A pentagon in the magnetic field B = 0.8

The vertices are (0, 0), (5, 0), (6, 1), (5, 5) and (1, 5). Bound the lowest eigenvalue λ₁ of the continuum (−i∇ − A)², with curl A = B and hard walls.

Bounds, including that on |A|, are rounded outwards (lower ones down, upper ones up). Percentages come from the printed bounds.

The flux is 0.8×25/2π = 3.18 quanta. Take A = B(−0.5y + 1.1, 0.5x − 1.4).

corner | A/B | squared
(0, 0) | (1.1, −1.4) | 3.17
(5, 0) | (1.1, 1.1) | 2.42
(6, 1) | (0.6, 1.6) | 2.92
(5, 5) | (−1.4, 1.1) | 3.17
(1, 5) | (−1.4, −0.9) | 2.77

So |A| ≤ 1.79B, and by the triangle inequality no √λₙ moves faster than 1.79 per unit of B. If the bound so carried for level n exceeds Ritz value n − 1, Lehmann–Goerisch restores tight lower bounds below n. Each step thus spends at least one level. At B = 0, where Lehmann–Goerisch starts the chain from Liu's bound on a higher level, 0.78493 ≤ λ₁ ≤ 0.78495. Each row carries one bound to the next field, checks it against the Ritz value below it, and encloses λ₁ there.

at the old B | new B | carried bound | Ritz | λ₁
λ₂₀ ≥ 12.65 | 0.065 | (√12.65 − 0.11635)² ≥ 11.83 | λ₁₉ ≤ 11.69 | 0.7866 to 0.7867
λ₁₉ ≥ 11.58 | 0.07 | (√11.58 − 0.00895)² ≥ 11.51 | λ₁₈ ≤ 11.38 | 0.7869 to 0.7870
λ₁₈ ≥ 11.28 | 0.125 | (√11.28 − 0.09845)² ≥ 10.62 | λ₁₇ ≤ 10.52 | 0.7911 to 0.7913
λ₁₆ ≥ 10.27 | 0.18 | (√10.27 − 0.09845)² ≥ 9.648 | λ₁₅ ≤ 9.586 | 0.7979 to 0.7980
λ₁₅ ≥ 9.503 | 0.2 | (√9.503 − 0.0358)² ≥ 9.283 | λ₁₄ ≤ 9.213 | 0.8009 to 0.8010
λ₁₄ ≥ 9.165 | 0.26 | (√9.165 − 0.1074)² ≥ 8.526 | λ₁₃ ≤ 8.467 | 0.8119 to 0.8120
λ₁₃ ≥ 8.425 | 0.315 | (√8.425 − 0.09845)² ≥ 7.863 | λ₁₂ ≤ 7.828 | 0.8244 to 0.8245
λ₁₂ ≥ 7.764 | 0.375 | (√7.764 − 0.1074)² ≥ 7.177 | λ₁₁ ≤ 7.100 | 0.8407 to 0.8408
λ₁₁ ≥ 7.088 | 0.415 | (√7.088 − 0.0716)² ≥ 6.711 | λ₁₀ ≤ 6.649 | 0.8531 to 0.8532
λ₁₀ ≥ 6.622 | 0.44 | (√6.622 − 0.04475)² ≥ 6.393 | λ₉ ≤ 6.351 | 0.8614 to 0.8615
λ₉ ≥ 6.332 | 0.545 | (√6.332 − 0.18795)² ≥ 5.421 | λ₈ ≤ 5.379 | 0.9014 to 0.9015
λ₈ ≥ 5.360 | 0.595 | (√5.360 − 0.0895)² ≥ 4.953 | λ₇ ≤ 4.903 | 0.9232 to 0.9233
λ₇ ≥ 4.893 | 0.67 | (√4.893 − 0.13425)² ≥ 4.317 | λ₆ ≤ 4.293 | 0.9590 to 0.9591
λ₆ ≥ 4.281 | 0.765 | (√4.281 − 0.17005)² ≥ 3.606 | λ₅ ≤ 3.583 | 1.009 to 1.010
λ₅ ≥ 3.571 | 0.8 | (√3.571 − 0.06265)² ≥ 3.338 | λ₄ ≤ 3.071 | 1.02960 to 1.02961

After 15 steps with 596 quintic functions (4.4 s), 1.02960 ≤ λ₁ ≤ 1.02961, a width of 0.0041% of the magnetic shift, which is about 1.02961 − 0.78493 = 0.24468. Also 1.561 ≤ λ₂ ≤ 1.562 and 2.365 ≤ λ₃ ≤ 2.366. The Landau bound λ₁ ≥ B reaches 78% of λ₁, and the diamagnetic bound, which is the field-free 0.78493, reaches 76%. Uncertified, the field-free state has the position covariance C ≈ [0.847, 0.001; 0.001, 0.803], so its shift B² det C/tr C ≈ 0.264 in the best linear gauge is 1.08 times the true one.